A donor in a square quantum well in a strong magnetic field

A unit charge sits at the origin, and the electron is kept to 0 < z < 2 by hard walls, with no image forces. In effective atomic units the nonrelativistic electron has H = ½(p + A)² − 500 − 1/r, with A = 500(−y, x, 0), so B = 1000, and the lowest Landau level is at 0. In the 3D continuum, enclose E, the second level with L_z = −2.

Bounds, including those on constants and percentages, are rounded outwards (lower ones down, upper ones up), as are the least and greatest depths. Gaps and percentages come from the printed numbers.

Since 1/r ≤ 1/z, one-dimensional hydrogen gives E ≥ −1/8. Binding is measured from the empty well's second level, ½π² ≈ 4.934802.

The Landau level n costs 1000n. Let Vₙ(z) be the attraction's element between levels 0 and n. A unit charge at the origin has V₀ = √500·[(3 − 4ζ² + 4ζ⁴)g + 6ζ − 4ζ³]/8, with ζ = √500·|z| and g = √π exp(ζ²) erfc ζ. That peaks at (3/8)√(500π) ≤ 14.87, where (Vₙ/V₀)² = 1/12, 3/128 and 5/512 for n = 1, 2, 3, and falls as 1/|z| − 0.003/|z|³. On n ≥ 1, a computed matrix norm gives 1/r ≤ 0.53n√B, so the attraction and E use at most 0.53/√1000 + 4.9349/1000 ≤ 0.022 of those levels' cost. Completing the square on them puts E between the second levels of the 1D wells V₀ and
  W = V₀ + Y/0.978,  Y = Σ Vₙχₙ over all n ≥ 1.
Freezing z gives χₙ = Vₙ/(1000n), and Schur's test allows the smoothed χₙ = (1000n + ½p_z²)⁻¹Vₙ, taken on the whole line. The table's Y is summed from unrounded Vₙ.
z | axial attraction | V₀ | V₁ | V₂ | frozen Y | smoothed Y
0 | ∞ | 14.9 | 4.29 | 2.3 | 0.022 | 0.018
0.02 | 50.0 | 14.0 | 3.63 | 1.7 | 0.015 | 0.013
0.04 | 25.0 | 12.4 | 2.55 | 1.0 | 0.0071 | 0.0072
0.08 | 12.5 | 9.22 | 1.14 | 0.29 | 0.0013 | 0.0016
0.16 | 6.25 | 5.65 | 0.288 | 0.033 | 8.4e-5 | 9.8e-5
0.4 | 2.50 | 2.45 | 0.0252 | 6.2e-4 | 6.3e-7 | 6.6e-7
1.6 | 0.625 | 0.624 | 4.21e-4 | 6.9e-7 | 1.8e-10 | 1.8e-10

The nodes of u″ = −q²u, q² = 2(depth + ε), count the levels below ε. Take ε = 3.21 with the frozen W's greatest depth in each step, and ε = 3.55 with V₀'s least. Start from u(0) = 0, and carry q and u′/u unrounded.
z | greatest | q | final u′/u | least | q | final u′/u
0 to 0.09 | 14.9 | 6.02 | 10.0 | 8.58 | 4.93 | 10.4
0.09 to 0.14 | 8.61 | 4.86 | 5.82 | 6.28 | 4.43 | 6.14
0.14 to 0.18 | 6.3 | 4.36 | 4.09 | 5.1 | 4.16 | 4.36
0.18 to 0.23 | 5.12 | 4.08 | 2.69 | 4.12 | 3.92 | 2.93
0.23 to 0.27 | 4.14 | 3.83 | 1.89 | 3.56 | 3.77 | 2.11
0.27 to 0.32 | 3.58 | 3.69 | 1.10 | 3.03 | 3.63 | 1.31
0.32 to 0.38 | 3.05 | 3.54 | 0.316 | 2.57 | 3.50 | 0.520
0.38 to 0.44 | 2.59 | 3.41 | −0.382 | 2.23 | 3.40 | −0.178
0.44 to 0.51 | 2.25 | 3.30 | −1.19 | 1.93 | 3.31 | −0.971
0.51 to 0.6 | 1.95 | 3.21 | −2.42 | 1.65 | 3.22 | −2.13
0.6 to 0.7 | 1.66 | 3.12 | −4.56 | 1.41 | 3.15 | −4.04
0.7 to 1.2 | 1.43 | 3.05 | 2.25 (after a node) | 0.831 | 2.96 | 2.61 (after a node)
1.2 to 1.4 | 0.834 | 2.84 | 0.288 | 0.711 | 2.92 | 0.429
1.4 to 1.6 | 0.714 | 2.80 | −1.38 | 0.623 | 2.89 | −1.33
1.6 to 2 | 0.626 | 2.77 | −7620 | 0.499 | 2.85 | 823 (after a node)
With 1 and 2 nodes, 3.21 ≤ E ≤ 3.55.

With fine steps, and χ₁ to χ_N smoothed and used in the trial f(z)(|0⟩ + Σχₙ|n⟩):
N | lower | upper | gap/binding | seconds
0 | 3.40312 | 3.40327 | 0.0098% | 0.1
1 | 3.40312 | 3.40326 | 0.0091% | 0.1
3 | 3.40312 | 3.40326 | 0.0091% | 0.1
Relative gaps use the electron's binding energy at the best upper bound, 1.531542. The adiabatic approximation, which keeps V₀ alone, has its level between 3.40314 and 3.40327. So the fine steps account for a gap of at most 0.0085%, and that approximation misses at most 0.0098% of the binding. The binding energy is overstated 3.3 times by 1/r ≤ 1/z.

The adiabatic state has ⟨V₀⟩ ≈ 1.55, ⟨z⟩ ≈ 1.0 and √⟨z²⟩ ≈ 1.16 (uncertified), and rms distance from the axis √(6/1000) ≈ 0.0775.

Varying the lower wall's z at fixed width:
lower wall's z | lower | upper
0 | 3.40312 | 3.40326
−0.25 | 1.91871 | 1.91887
−0.5 | 1.75935 | 1.75951
−0.75 | 2.19138 | 2.19157
−1 | 2.51917 | 2.51937